Raising a lower bound a few operators at a time: 6 electrons in 5 orbitals of cyclopropenone with its C4–H6 bond stretched to 1.70 Å

Cyclopropenone (C₃H₂O, SMILES O=C1C=C1, with its heavy atoms numbered from the left), with its C4–H6 bond stretched from 1.07 to 1.70 Å. Bond lengths in Å: C3–C4 1.35. We keep 6 electrons in 5 atom-centred combinations of RHF/6-31G orbitals, and freeze the other 22. They are 1 = sp(C3→C4), 2 = sp(C4→C3), 3 = sp(C4→H6), 4 = s(H6), 5 = p(O).

Let a_p and b_p remove an up and a down electron from orbital p, and E_pq = a_p†a_q + b_p†b_q. Then H = Σ h_pq E_pq + ½ Σ (pq|rs) (E_pq E_rs − δ_qr E_ps) is defined by these rounded integrals, with h_pq = h_qp and (pq|rs) = (qp|rs) = (rs|pq). Any others are set to zero. That can drop small repulsion integrals, apart from their mean field, which we add to h. With that and the rounding, this H is only a model of the active space. Energies are in millihartree.
h11 = −2019, h22 = −2326, h33 = −2291, h44 = −1616, h55 = −1961, h12 = −582, h13 = 9, h14 = −14, h15 = 4, h23 = −96, h24 = 11, h25 = −6, h34 = −147, h35 = 14, h45 = −14
(11|11) = 820, (11|22) = 525, (11|33) = 350, (11|44) = 212, (11|55) = 210, (22|22) = 829, (22|33) = 592, (22|44) = 286, (22|55) = 210, (33|33) = 726, (33|44) = 371, (33|55) = 193, (44|44) = 669, (44|55) = 142, (55|55) = 725
(12|12) = 15, (13|13) = 12, (14|14) = 2, (23|23) = 49, (24|24) = 3, (34|34) = 8
(11|12) = 21, (11|13) = −54, (11|14) = −14, (11|15) = 7, (11|23) = 7, (11|24) = 17, (11|25) = −6, (11|34) = −10, (11|35) = 5, (11|45) = −8, (22|12) = 23, (22|14) = −9, (22|15) = 6, (22|23) = 18, (22|24) = 20, (22|25) = −8, (22|34) = −24, (22|35) = 11, (22|45) = −8, (33|12) = −9, (33|13) = 39, (33|14) = −3, (33|15) = 3, (33|23) = −3, (33|24) = 2, (33|34) = −13, (33|35) = 11, (33|45) = −5, (44|12) = −2, (44|13) = 18, (44|23) = −3, (44|24) = −10, (44|34) = −7, (44|35) = 6, (44|45) = −2, (55|12) = −2, (55|13) = −3, (55|14) = −2, (55|15) = −4, (55|23) = −10, (55|24) = 3, (55|25) = 4, (55|34) = −3, (55|35) = −6, (55|45) = 2
(12|13) = −4, (12|23) = 6, (13|23) = −6, (13|24) = −2, (23|24) = −4, (23|25) = 3, (23|35) = 4, (24|34) = −2

E₀ is the lowest energy of this finite-basis H for 6 electrons with total spin 0. ⟨H⟩ is linear in the moments γ_pq = ⟨E_pq⟩ and Γ(pq|rs) = ⟨E_pq E_rs⟩ − δ_qr γ_ps, the spin-free one- and two-electron reduced density matrices (RDMs). As H is real, we can take the state to be real, with γ_pq = γ_qp and Γ(pq|rs) = Γ(rs|pq) = Γ(qp|sr). Minimizing ⟨H⟩ over all values of the moments that meet a chosen set of necessary conditions is a semidefinite program, and gives a lower bound (the variational 2-RDM method, or bootstrap).

Our operators are the excitations E_pq, the triplet excitations M_pq = √6 b_p†a_q, the singlet pairs S_pq = b_q a_p + b_p a_q, the triplet pairs T_pq = √6 a_q a_p, the hole pairs S† and T†, and c_p = √2 a_p and c†. The square roots only clear fractions. Averaging a state over all directions of its spin leaves γ and Γ unchanged, so we always do so, for trial states too. Then γ and Γ determine the averages of our operators' products. Normal ordering gives
⟨S_pq†S_rs⟩ = Γ(pr|qs) + Γ(ps|qr)
⟨T_pq†T_rs⟩ = Γ(pr|qs) − Γ(ps|qr)
For holes, add 2δ_pq w_rs + 2δ_rs w_pq − δ_ps w_rq − δ_rq w_ps to each Γ(pq|rs), where w = δ − γ.

The N-representability conditions that we impose are:
- Sum rules, two for the number of electrons and one for the total spin: Σ γ_pp = 6, Σ_r Γ(pq|rr) = 5γ_pq and Σ_r Γ(pr|rq) = −γ_pq.
- Box bounds: 0 ≤ γ_pp ≤ 2, 0 ≤ Γ(pp|qq) ≤ 4, and any other γ is within ±1 and Γ within ±2.
- ⟨A†A⟩ ≥ 0 for each single operator A above.
- The square O†O has ⟨O†O⟩ ≥ 0 for every real combination O of the operators in a chosen basis, so that their moment matrix ⟨A†B⟩ is positive semidefinite. It has a block for each type of operator, and the constant 1 counts as type E. Complete blocks give the P (S, T), Q (S†, T†) and G (E, M) conditions.

This H is small enough to diagonalize, so we do that first. To make a trial state, we take the main kets of the exact lowest state, and optimize and round their amplitudes. This trial state, which we don't normalize, gives an upper bound. In its kets, pq creates the singlet pair a_p†b_q† + a_q†b_p†, and pp creates a_p†b_p†.
ψ = 100|12 34 55⟩ + 89|22 34 55⟩ + 87|12 33 55⟩ + 86|11 34 55⟩ + 81|11 33 55⟩ + 71|22 33 55⟩ + 53|12 44 55⟩ + 51|22 44 55⟩ + 41|11 44 55⟩ + 14|11 33 45⟩ + 14|12 33 45⟩ − 12|14 33 55⟩ + 11|22 33 45⟩ − 10|12 35 44⟩ − 9|11 35 44⟩ − 9|22 35 44⟩ − 7|24 33 55⟩ + 6|13 44 55⟩ + 4|23 44 55⟩ − 3|11 22 55⟩ − 3|14 22 55⟩ + 2|11 25 33⟩ + 2|11 25 34⟩ − 2|15 22 33⟩ − 2|15 22 34⟩
Its energy is U ≈ −8902.757, and its correlation energy, counted from the determinant of its most occupied natural orbitals, is 42. The orbitals hold 1.00, 1.00, 1.17, 0.85 and 1.98 electrons. By the gap we mean U minus the lower bound, and by a gain or loss a rise or fall of the lower bound. We also solve with complete blocks beforehand, and use that bound and E₀ to judge our progress and decide when to stop.

We start with these operators in the basis:
Complete blocks: E, M
The bound is then −8907.40.

At each step we look for single operators or small groups that would rule out the current minimizer, and shortlist them, mainly by cheap estimates that use ψ. We try each candidate by solving again, and keep the one that raises the bound most per operator. Those that we show or work through are picked afterwards: the winner, and a sample that favours large gains and violations. Choices are made before rounding, and ties or very near ties are broken arbitrarily. Gains, losses and computed bounds follow from the rounded gaps, so a very small gain or loss shows as zero. Moments, matrix entries, weights and other diagnostics are each rounded from unrounded values, so they can disagree in the last digits, or show as zero when small. Numbers are computed in floating point unless they are called proved. Proved bounds are rounded outwards, and the windows between them come from the printed numbers, as do percentages. By the minimizer we mean the optimal moments, taken near their analytic centre if they aren't unique.

The dual solution is a certificate: it writes ⟨H⟩ as the bound plus nonnegative terms, such as weighted squares. A term's slack is its value in ψ, so the slacks add up to the gap and show where the bound, or ψ, falls short. In a tight certificate, an operator's square can therefore have a large weight only if the operator nearly annihilates ψ. A certificate's split into squares isn't unique, so squares that we quote in different places can come from different splits. If a square averages to −v at the minimizer, forcing it up to zero should raise the bound by about kv²/2, where k is its stiffness. A new operator often gains more than that, since it allows other squares too. One extra solve gives the stiffness of every square: 1/k = gᵀ(∇²Φ)⁻¹g, where g is the gradient of that average with respect to the independent moments, and Φ = −μ Σ log det is the interior-point solver's barrier, summed over the blocks and scalar inequalities, at the central path's point with μ = gap/200.

Step 1. The gap is 4.64. We try 22 candidates, and show 8.
Slack in each block or other part of the certificate, leaving out any that rounds to zero: E 2.73, M 1.91.
(a) The minimizer has Γ(23|23) = −0.07 (0.00 in ψ; coefficient 49 in ⟨H⟩, counting every term with this moment). For A = S33†, B = S22†, C = S12† and D = S34†,
⟨A†A⟩ = 4 − 4γ33 + 2Γ(33|33) = 0.352
⟨A†B⟩ = 2Γ(23|23) = −0.138, ⟨B†B⟩ = 4 − 4γ22 + 2Γ(22|22) = 0.84
⟨A†C⟩ = 2Γ(13|23) = 0.023, ⟨B†C⟩ = −2γ12 + 2Γ(12|22) = −0.982, ⟨C†C⟩ = 2 − γ11 − γ22 + Γ(11|22) + Γ(12|21) = 1.16
⟨A†D⟩ = −2γ34 + 2Γ(33|34) = −0.674, ⟨B†D⟩ = 2Γ(23|24) = 0.00, ⟨C†D⟩ = Γ(13|24) + Γ(14|23) = 0.13, ⟨D†D⟩ = 2 − γ33 − γ44 + Γ(33|44) + Γ(34|43) = 1.29
So O = A + 0.8B + 0.6C + 0.4D has ⟨O†O⟩ = −0.10, against 0.042 in ψ.
Adding S12†, S22†, S33† and S34† would give the enlarged matrix the lowest eigenvalue −0.046, whose eigenvector's square has stiffness 1500, which suggests a gain of 1.6. They gain 1.44.
(b) The minimizer has Γ(23|23) = −0.069 (0.00 in ψ; coefficient 49 in ⟨H⟩), Γ(22|22) = 0.422 (0.435 in ψ), Γ(11|22) = 0.577, Γ(12|21) = 0.575, Γ(12|22) = 0.4927, Γ(13|23) = 0.011 and Γ(33|33) = 0.52. For O = S22 − 0.8 S12 + 0.15 S33,
⟨O†O⟩ = 2Γ(22|22) + 0.64[Γ(11|22) + Γ(12|21)] + 0.045Γ(33|33) − 3.2Γ(12|22) + 0.6Γ(23|23) − 0.48Γ(13|23) = 0.8440 + 0.7373 + 0.0234 − 1.5766 − 0.0414 − 0.0053 = −0.0186, against 0.030 in ψ.
Adding S12, S22 and S33 would give eigenvalue −0.013 and stiffness 11000, so we expect 0.93. They gain 1.00.
Gains from other candidates: S12, S22, S33 and S34 → 1.21; S12†, S22† and S33† → 0.67; T12, T13, T24 and T25 → 0.01; T12†, T24†, T25† and T34† → 0.00; T15†, T25† and T34† → 0.00; T24†, T25† and T34† → 0.00.
We keep S12†, S22†, S33† and S34†. The operator S34† + 1.2 S33† puts an electron into the bonding combination of s(H6) and sp(C4→H6), φ4 + 1.2φ3 (where φ_p is orbital p), which already holds 1.93 electrons. So its square averages to only 0.18 in ψ, against 1.3 for S34† alone. The new certificate has S34† in the square of S33† + 0.51 S34† + 0.26 S22† + 0.16 S12†, with weight 70, and its cross terms with S34† supply −142 of the coefficient −294 of γ34 in ⟨H⟩.

Step 2. The gap is 3.20. We try 22 candidates, and show 9.
Slack by part: E 1.60, M 1.01, S† 0.59.
Terms with most slack, taking at most one from each block: the square of E11 − 0.89 E23 + 0.83 E22 − 0.78 + … with weight 60 has 0.8; the square of S33† + 0.51 S34† + 0.26 S22† + 0.16 S12† with weight 70 has 0.6.
(a) The minimizer has Γ(23|23) = −0.037 (−0.003 in ψ; coefficient 49 in ⟨H⟩) and Γ(33|33) = 0.514 (0.519 in ψ). For A = S33†, B = S34†, C = S22† and D = S23†,
⟨A†A⟩ = 4 − 4γ33 + 2Γ(33|33) = 0.3565
⟨A†B⟩ = −2γ34 + 2Γ(33|34) = −0.6731, ⟨B†B⟩ = 2 − γ33 − γ44 + Γ(33|44) + Γ(34|43) = 1.2931
⟨A†C⟩ = 2Γ(23|23) = −0.0744, ⟨B†C⟩ = 2Γ(23|24) = 0.006, ⟨C†C⟩ = 4 − 4γ22 + 2Γ(22|22) = 0.86
⟨A†D⟩ = −2γ23 + 2Γ(23|33) = −0.0466, ⟨B†D⟩ = −γ24 + Γ(23|34) + Γ(24|33) = 0.034, ⟨C†D⟩ = −2γ23 + 2Γ(22|23) = −0.060, ⟨D†D⟩ = 2 − γ22 − γ33 + Γ(22|33) + Γ(23|32) = 0.39
So O = A + 0.5B + 0.1C + 0.1D has ⟨O†O⟩ = −0.0022, against 0.010 in ψ.
Adding S23† would give eigenvalue −0.0055 and stiffness 25000, so we expect 0.38. It gains 0.32.
(b) The minimizer has Γ(24|24) = −0.036 (−0.002 in ψ; coefficient 3 in ⟨H⟩) and Γ(34|44) = 0.3484 (0.3504 in ψ; coefficient −14 in ⟨H⟩). For A = S44†, B = S34† and C = S22†,
⟨A†A⟩ = 4 − 4γ44 + 2Γ(44|44) = 0.9616
⟨A†B⟩ = −2γ34 + 2Γ(34|44) = −1.1133, ⟨B†B⟩ = 2 − γ33 − γ44 + Γ(33|44) + Γ(34|43) = 1.2931
⟨A†C⟩ = 2Γ(24|24) = −0.072, ⟨B†C⟩ = 2Γ(23|24) = 0.006, ⟨C†C⟩ = 4 − 4γ22 + 2Γ(22|22) = 0.86
So O = A + 0.86B + 0.1C has ⟨O†O⟩ = −0.0017, against 0.010 in ψ.
Adding S44† would give eigenvalue −0.012 and stiffness 830, so we expect 0.06. It gains 0.19.
Gains from other candidates: S11, S12 and S33 → 0.26; S11, S12 and S44 → 0.09; S11† and S44† → 0.60; S13† → 0.30; S25† → 0.04; T12†, T13† and T34† → 0.10; T12†, T23† and T34† → 0.08.
We keep S23†, which puts a singlet pair into sp(C4→C3) and sp(C4→H6).

Step 3. The gap is 2.881. We try 22 candidates, and show 7.
The off-diagonal moments that lower the minimizer's energy most, relative to ψ, are Γ(23|23) = −0.033 (−0.003 in ψ; coefficient 49 in ⟨H⟩), Γ(23|32) = −0.585 (−0.571 in ψ; coefficient 49 in ⟨H⟩) and Γ(13|13) = −0.032 (−0.004 in ψ; coefficient 12 in ⟨H⟩).
The minimizer has Γ(14|14) = −0.0377 (−0.003 in ψ; coefficient 2 in ⟨H⟩), Γ(11|11) = 0.4259, Γ(11|12) = 0.4900, Γ(11|22) = 0.5677, Γ(12|21) = 0.5648, Γ(14|24) = −0.0073 and Γ(44|44) = 0.194. For O = S11 − 0.86 S12 + 0.2 S44,
⟨O†O⟩ = 2Γ(11|11) + 0.7396[Γ(11|22) + Γ(12|21)] + 0.08Γ(44|44) − 3.44Γ(11|12) + 0.8Γ(14|14) − 0.688Γ(14|24) = 0.8518 + 0.8376 + 0.0155 − 1.6856 − 0.0302 + 0.0050 = −0.0059, against 0.015 in ψ.
Adding S11, S12 and S44 would give eigenvalue −0.0036 and stiffness 6500, so we expect 0.042. They gain 0.050.
Other candidates:
add | lowest eigenvector of the enlarged matrix | eigenvalue −v | eigenvector's square in ψ | k | kv²/2 | gain
S12, S22, S33 | 0.8 S22 − 0.7 S12 + 0.07 S33 | −0.0037 | 0.0062 | 27000 | 0.18 | 0.177
S11† | 0.7 S12† + 0.5 S11† + 0.4 S22† − 0.3 S33† + … | −0.0022 | 0.0021 | 27000 | 0.065 | 0.154
S11†, S44† | 0.6 S44† + 0.5 S12† + 0.5 S11† + 0.4 S34† + … | −0.025 | 0.0036 | 530 | 0.17 | 0.505
S35† | 0.7 S35† + 0.4 S33† + 0.4 S22† + 0.3 S12† + … | −0.0013 | 0.0026 | 17000 | 0.014 | 0.021
S44† | 0.6 S44† + 0.5 S22† + 0.4 S12† + 0.4 S34† + … | −0.013 | 0.0044 | 700 | 0.059 | 0.230
T12†, T13†, T34† | 0.7 T12† − 0.7 T34† + 0.07 T13† | −0.0030 | 0.00089 | 21000 | 0.095 | 0.088
We keep S11† and S44†. The operator S44† + 1.2 S34† puts an electron into the bonding combination of s(H6) and sp(C4→H6), φ4 + 1.2φ3, which already holds 1.93 electrons. So its square averages to only 0.14 in ψ, against 1.0 for S44† alone. The new certificate has S44† in the square of S34† + 0.75 S44† + 0.68 S33† + 0.22 S11† + …, with weight 44, and its cross terms with S44† supply −131 of the coefficient −294 of γ34 in ⟨H⟩.

Step 4. The gap is 2.376. We try 22 candidates, and show 9.
Slack by part: E 1.29, M 0.58, S† 0.51.
Terms with most slack: the square of E22 + 0.93 E11 − 0.84 E23 − 1.35 + … with weight 40 has 0.7; the square of S33† + 0.84 S34† + 0.44 S12† + 0.39 S44† + … with weight 61 has 0.33; the square of M22 + 0.81 M11 − 0.26 M52 − 0.24 M51 + … with weight 65 has 0.25.
The minimizer has Γ(13|24) = 0.027 (0.006 in ψ; coefficient −4 in ⟨H⟩). For A = T34†, B = T25†, C = T12† and D = T15†,
⟨A†A⟩ = 6 − 3γ33 − 3γ44 + Γ(33|44) − Γ(34|43) = 0.0014
⟨A†B⟩ = Γ(23|54) − Γ(24|53) = −0.0012, ⟨B†B⟩ = 6 − 3γ22 − 3γ55 + Γ(22|55) − Γ(25|52) = 0.031
⟨A†C⟩ = Γ(13|24) − Γ(14|23) = 0.0047, ⟨B†C⟩ = 3γ15 + Γ(12|25) − Γ(15|22) = 0.0191, ⟨C†C⟩ = 6 − 3γ11 − 3γ22 + Γ(11|22) − Γ(12|21) = 0.013
⟨A†D⟩ = Γ(13|54) − Γ(14|53) = −0.0049, ⟨B†D⟩ = −3γ12 + Γ(12|55) − Γ(15|52) = −0.0295, ⟨C†D⟩ = −3γ25 + Γ(11|25) − Γ(12|51) = −0.019, ⟨D†D⟩ = 6 − 3γ11 − 3γ55 + Γ(11|55) − Γ(15|51) = 0.028
So O = A + 0.7B − 0.5C + 0.5D has ⟨O†O⟩ = −0.0090, against 0.0019 in ψ.
Adding T12†, T15†, T25† and T34† would give eigenvalue −0.0044 and stiffness 1300, so we expect 0.013. They gain 0.069.
Other candidates:
add | eigenvector | −v | in ψ | k | kv²/2 | gain
S11, S12, S33 | 0.8 S11 − 0.7 S12 + 0.06 S33 | −0.0025 | 0.0043 | 33000 | 0.10 | 0.108
S12, S22, S33, S34 | 0.6 S22 − 0.6 S12 + 0.4 S33 − 0.3 S34 | −0.016 | 0.011 | 2800 | 0.36 | 0.406
S13† | 0.5 S44† − 0.4 S33† − 0.4 S23† − 0.3 S13† + … | −0.00083 | 0.0027 | 23000 | 0.008 | 0.019
S14†, S15†, S24†, S55† | 0.6 S33† + 0.5 S55† − 0.4 S15† + 0.4 S34† + … | −0.0035 | 0.0016 | 1700 | 0.010 | 0.085
S35† | 0.7 S35† + 0.6 S12† + 0.3 S11† + 0.3 S22† + … | −0.0010 | 0.00072 | 23000 | 0.012 | 0.017
S55† | 0.7 S55† + 0.5 S33† + 0.4 S34† + 0.2 S44† + … | −0.0021 | 0.0011 | 1100 | 0.002 | 0.025
T12, T24, T34, T45 | 0.7 T12 − 0.7 T34 + 0.1 T45 + 0.06 T24 | −0.0013 | 0.0025 | 17000 | 0.014 | 0.020
T12†, T25†, T34† | 0.7 T34† − 0.6 T12† + 0.4 T25† | −0.0034 | 0.0012 | 6000 | 0.035 | 0.042
We keep S12, S22, S33 and S34. The operator S34 − 0.8 S33 takes an electron from the antibonding combination of s(H6) and sp(C4→H6), φ4 − 0.8φ3, which holds only 0.09 electrons. So its square averages to only 0.15 in ψ, against 1.3 for S34 alone. The new certificate has S34 in the square of S22 − 0.88 S12 + 0.3 S33 − 0.22 S34, with weight 33, and its cross terms with S34 supply −8.6 of the coefficient −26 of Γ(33|34) in ⟨H⟩.

Step 5. The gap is 1.970. We try 24 candidates.
Off the diagonal, the energy is lowered most by Γ(23|32) = −0.595 (−0.571 in ψ; coefficient 49 in ⟨H⟩), Γ(23|23) = −0.017 (−0.003 in ψ; coefficient 49 in ⟨H⟩), γ23 = 0.0482 (0.0471 in ψ; coefficient −192 in ⟨H⟩) and Γ(13|13) = −0.018 (−0.004 in ψ; coefficient 12 in ⟨H⟩).
As a check, we then solve for each operator not yet in block S, with these gains: S11 → 0.240; S13 → 0.093; S14 → 0.057; S15 → 0.012; S23 → 0.096; S24 → 0.061; S25 → 0.011; S35 → 0.191; S44 → 0.182; S45 → 0.134; S55 → 0.001.
And for each not yet in block S†: S13† → 0.035; S14† → 0.003; S15† → 0.006; S24† → 0.009; S25† → 0.008; S35† → 0.030; S45† → 0.041; S55† → 0.027.
The best of these is also the best of our candidates. We keep S11, which takes a singlet pair from sp(C3→C4). The operator S11 − S12 takes an electron from the antibonding combination of sp(C3→C4) and sp(C4→C3), φ1 − φ2, which holds only 0.011 electrons. So its square averages to only 0.022 in ψ, against 0.86 for S11 alone. The new certificate has S11 in the square of S12 − 0.59 S11 − 0.56 S22 − 0.14 S33 + …, with weight 78.

Step 6. The gap is 1.730. We try 24 candidates, and show 9.
Slack by part: E 0.84, M 0.46, S 0.18, S† 0.25.
add | eigenvector | −v | in ψ | k | kv²/2 | gain
S23 | 0.8 S12 − 0.5 S22 − 0.4 S11 + 0.05 S23 + … | −0.0010 | 0.0016 | 130000 | 0.065 | 0.092
S24 | 0.8 S12 − 0.5 S22 − 0.4 S11 + 0.03 S24 + … | −0.00047 | 0.0016 | 280000 | 0.031 | 0.046
S35 | 0.7 S12 − 0.4 S22 − 0.4 S33 − 0.09 S35 + … | −0.0043 | 0.0045 | 8000 | 0.074 | 0.131
S44 | 0.6 S12 − 0.5 S44 + 0.4 S34 − 0.3 S22 + … | −0.016 | 0.0027 | 1100 | 0.14 | 0.166
S15† | 0.7 S15† − 0.6 S33† − 0.4 S34† − 0.1 S22† + … | −0.0015 | 0.0015 | 3100 | 0.003 | 0.007
S25† | 0.7 S25† − 0.6 S33† − 0.2 S22† − 0.2 S23† + … | −0.0019 | 0.0011 | 2900 | 0.005 | 0.009
S35† | 0.7 S35† + 0.5 S12† + 0.4 S22† + 0.2 S11† + … | −0.0015 | 0.00065 | 26000 | 0.029 | 0.042
S55† | 0.7 S55† + 0.5 S33† + 0.4 S34† + 0.1 S44† + … | −0.0016 | 0.00057 | 980 | 0.001 | 0.024
T12†, T13†, T34† | 0.7 T12† − 0.7 T34† + 0.07 T13† | −0.0039 | 0.00090 | 6600 | 0.050 | 0.072
We keep S44, which takes a singlet pair from s(H6). The operator S44 − 0.8 S34 takes an electron from the antibonding combination of s(H6) and sp(C4→H6), φ4 − 0.8φ3, which holds only 0.09 electrons. So its square averages to only 0.11 in ψ, against 0.39 for S44 alone. The new certificate has S44 in the square of S12 − 0.61 S22 − 0.54 S11 + 0.13 S34 − 0.07 S44 + …, with weight 77, and its cross terms with S44 supply −2.8 of the coefficient −14 of Γ(34|44) in ⟨H⟩.

With 13 operators added, the bound is −8904.321 and the gap is 1.564. We stop here, because little is left to gain in this way.

To judge what completing one block would gain, we can add up kv²/2 over the negative eigenvectors that it would have at the last minimizer:
block | lowest eigenvalue | Σ kv²/2 | gain
S | −0.0069 | 0.12 | 0.176
S† | −0.0023 | 0.015 | 0.111
T | −0.0059 | 0.073 | 0.097
T† | −0.0071 | 0.064 | 0.147
Completing every block, which gives all of P, Q and G, would leave a gap of 1.177. Adding the T1 and T2 conditions as well, ⟨O†O + OO†⟩ ≥ 0 for every cubic O, would leave 0.591.

To see which of the first 5 choices still matter, we take each out of the final basis in turn:
operators | gain when added | loss if removed now
S12†, S22†, S33†, S34† | 1.44 | 1.018
S23† | 0.32 | 0.265
S11†, S44† | 0.505 | 0.352
S12, S22, S33, S34 | 0.406 | 0.812
S11 | 0.240 | 0.224

Call an orbital full if it holds over 1.5 electrons in ψ, empty if under 0.5, and otherwise half-full. This is what the bound loses when a whole class of operators is taken out of the basis, leaving aside the constant and any linear operators:
block | takes electrons from | puts them into | operators | loss
E | half-full | half-full | 16 | 31.4
E | full | half-full | 4 | 1.007
E | half-full | full | 4 | 0.205
E | full | full | 1 | 0.000
M | half-full | half-full | 16 | 5.98
M | full | half-full | 4 | 0.264
M | half-full | full | 4 | 0.249
M | full | full | 1 | 0.000
S | half-full, half-full | – | 6 | 0.812
S† | – | half-full, half-full | 7 | 1.018

A cheaper search takes the candidate with the highest score per operator at each step, without trying the others. Let −v be the lowest eigenvalue that the candidate's block would have at the minimizer, and s the average in ψ of that eigenvector's square. To offset the factors √6, we divide the violations in blocks M, T and T† by 3 before comparing them. From the same start, each score picks up to 13 operators, and stops sooner if it finds no candidate that fits. These are its picks, and the gap after each:
By the violation v: S12†, S22†, S33† and S34† → 3.20; S11† and S44† → 2.597; S23† → 2.376; S12, S22, S33 and S34 → 1.970; S44 → 1.788; S11 → 1.564.
By the relative violation v/(v + s): S35† and S55† → 4.63; S33† → 4.62; S34† → 4.62; S44† → 4.61; S12† → 4.06; S11† → 2.753; S22† → 2.537; S23† → 2.333; S25† → 2.314; T15† and T45† → 2.313; T35† → 2.307.
By their product v²/(v + s): S12†, S22†, S33† and S34† → 3.20; S11† and S44† → 2.597; S23† → 2.376; S12, S22, S33 and S34 → 1.970; S44 → 1.788; S11 → 1.564.
By the estimate kv²/2, capped at gap × v/(v + s): S12†, S22†, S33† and S34† → 3.20; S23† → 2.881; S12, S22, S33 and S34 → 2.315; S44 → 2.058; S23 and S35 → 1.807; S11 → 1.644.
The search above left 1.564 after 13 operators.

The sum-of-squares certificate for the conditions that we chose, rounded to rational numbers and verified in exact arithmetic, proves E₀ ≥ −8904.322. These are some of its main squares:
weight | operator | slack
467 | E22 − 0.41 E21 + 0.4 E12 − 0.88 + … | 0.28
201 | E11 − 0.62 E44 − 0.45 E12 + 0.44 E21 + … | 0.29
144 | M22 + 0.46 M11 − 0.38 M21 + 0.24 M12 + … | 0.17
115 | E33 − 0.62 E34 − 0.48 E44 − 0.53 + … | 0.10
77 | S12 − 0.61 S22 − 0.54 S11 − 0.14 S33 + … | 0.14
54 | S12† + 0.59 S22† + 0.56 S11† + 0.15 S33† + … | 0.05
To see why E22 and E21 go together, note that E22|22 34 55⟩ = E21|12 34 55⟩. These kets have amplitudes 89 and 100 in ψ, so they cancel in E22 − 0.89 E21. Its square averages to 0.033 in ψ, against 1.4 for E22 alone.

With the trial state, we have proved −8904.322 ≤ E₀ ≤ −8902.757, a window of 1.565, or 3.7% of ψ's correlation energy. Our earlier diagonalization gave E₀ ≈ −8903.349, so the lower bound is off by 0.973 and the upper by 0.592.